Free energy of a sixteen-vertex model on the square lattice

Each edge of the infinite square lattice is empty (0) or carries a bond (1). A vertex has Boltzmann weight 1 with no bond or three bonds; 3 with one bond; and is otherwise forbidden. Bound κ = lim Z^(1/N), where Z sums these weights on a rectangle of N vertices, with the outgoing edges free. The free energy per vertex is −kT ln κ.

Bounds are rounded outwards (lower ones down, upper ones up), and the gaps between them come from the printed numbers.

Let λₙ and μₙ be the growth factors of Z per row on an open strip and on a cylinder, with rows of n vertices. Building Z column by column instead uses a matrix S that is symmetric, because the weights are mirror symmetric. Rayleigh's principle for S, with half of a strip as trial vector, gives κ^(n−m) ≥ λₙ/λₘ for even m < n, and tr Sⁿ gives κⁿ ≤ μₙ for even n (Calkin–Wilf).

Each growth factor is the top eigenvalue of a transfer matrix T, in which a row stands for the n edges that lead to the next. Rows equivalent under spatial symmetry form one class. Entry (i, j) sums the weights of all rows of class j that can follow one of class i. Rows that are forbidden, or that nothing can follow, are left out.

With no vertices a row is one free edge, so λ₀ = 2.
Strip of 1, on 0, 1: T = [7 4; 4 2], so λ₁ = (9 + √89)/2 ≈ 9.2170.
Strip of 2, on 00, 01, 11: T = [25 30 10; 15 17 4; 10 8 2] has the characteristic factor x³ − 44x² − 73x + 150, so λ₂ ≈ 45.531.
Cylinder of 2, joined both ways round, on 00, 01, 11: T = [19 6 10; 3 16 0; 10 0 2] has the characteristic factor x³ − 37x² + 256x + 1028, so μ₂ ≈ 25.248.
Strip of 3, on 000, 001, 010, 011, 101, 111: T = [88 102 57 78 27 28; 51 52 39 43 15 10; 57 78 24 26 28 6; 39 43 13 13 10 4; 27 30 28 20 7 4; 28 20 6 8 4 2] maps (28, 16, 17, 10, 9, 6) to (6256, 3548, 3800, 2245, 1999, 1334), so 3548/16 ≤ λ₃ ≤ 2245/10. Numerically, λ₃ ≈ 223.03.
Cylinder of 3, on 000, 001, 011, 111: T = [28 117 27 28; 39 24 52 0; 9 52 1 4; 28 0 12 0] maps (47, 29, 17, 13) to (5532, 3413, 2000, 1520), so 1520/13 ≤ μ₃ ≤ 5532/47. Numerically, μ₃ ≈ 117.67.
Strip of 4, on 0000, 0001, 0010, 0011, 0101, 0110, 0111, 1001, 1011, 1111: T = [313 372 384 258 198 153 222 117 126 82; 186 205 228 114 120 111 121 51 66 28; 192 228 240 160 165 48 52 63 115 12; 129 114 160 107 72 21 27 27 43 10; 99 120 165 72 106 31 25 39 41 6; 153 222 96 42 62 25 30 82 24 10; 111 121 52 27 25 15 17 28 16 4; 117 102 126 54 78 82 56 25 30 10; 63 66 115 43 41 12 16 15 17 4; 82 56 24 20 12 10 8 10 8 2] maps (52, 30, 31, 18, 17, 20, 12, 17, 10, 7) to (56897, 32377, 33838, 19941, 18996, 21966, 13093, 18455, 11177, 7812), so 32377/30 ≤ λ₄ ≤ 11177/10. Numerically, λ₄ ≈ 1093.6.
Cylinder of 4, on 0000, 0001, 0011, 0101, 0111, 1111: T = [199 264 396 126 108 82; 66 321 78 45 160 0; 99 78 137 60 6 10; 63 90 120 100 2 6; 27 160 6 1 32 0; 82 0 40 12 0 2] maps (23, 13, 9, 8, 5, 4) to (13449, 7553, 5074, 4533, 2923, 2350), so 5074/9 ≤ μ₄ ≤ 2350/4. Numerically, μ₄ ≈ 578.32.

Each eigenvalue lies between a Rayleigh quotient and the largest ratio (Tv)ᵢ/vᵢ of a positive vector (Collatz–Wielandt), and what follows uses those enclosures unrounded, or the exact values. The table takes the best m, and gives the least gap so far in ln κ over the estimated entropy, Δ ≈ 0.717 per vertex.
n | m | κ ≥ | κ ≤ | gap/Δ | time
1 | 0 | 4.6084 | – | – | <0.01 s
2 | 0 | 4.7713 | 5.0248 | 7.2% | <0.01 s
3 | 2 | 4.8984 | – | 3.6% | <0.01 s
4 | 2 | 4.9010 | 4.9040 | 0.085% | <0.01 s
5 | 4 | 4.90296 | – | 0.030% | <0.01 s
6 | 4 | 4.903003 | 4.903044 | 0.0012% | <0.01 s
7 | 6 | 4.903032 | – | 0.00034% | <0.01 s
8 | 6 | 4.90303300 | 4.90303361 | 1.7×10⁻⁵% | <0.01 s
9 | 8 | 4.90303344 | – | 4.8×10⁻⁶% | <0.01 s
10 | 8 | 4.9030334512 | 4.9030334610 | 2.8×10⁻⁷% | 0.01 s

Parity matters here: λ₂/λ₁ = 4.940 exceeds κ and μ₃^(1/3) = 4.9002 is below κ.

Altogether 1.5898540852 ≤ ln κ ≤ 1.5898540873. With all weights raised to the powers 1 ∓ 0.0001, μ₁₀ gives κ ≤ 4.9026054373 and κ ≤ 4.9034615325. As ln κ is convex in that power, chords to κ ≥ 4.9030334512 bound its slope, the mean log weight per vertex: 0.872995 ≤ ⟨ln w⟩ ≤ 0.873057. So the entropy has 0.716797 ≤ ln κ − ⟨ln w⟩ ≤ 0.716860.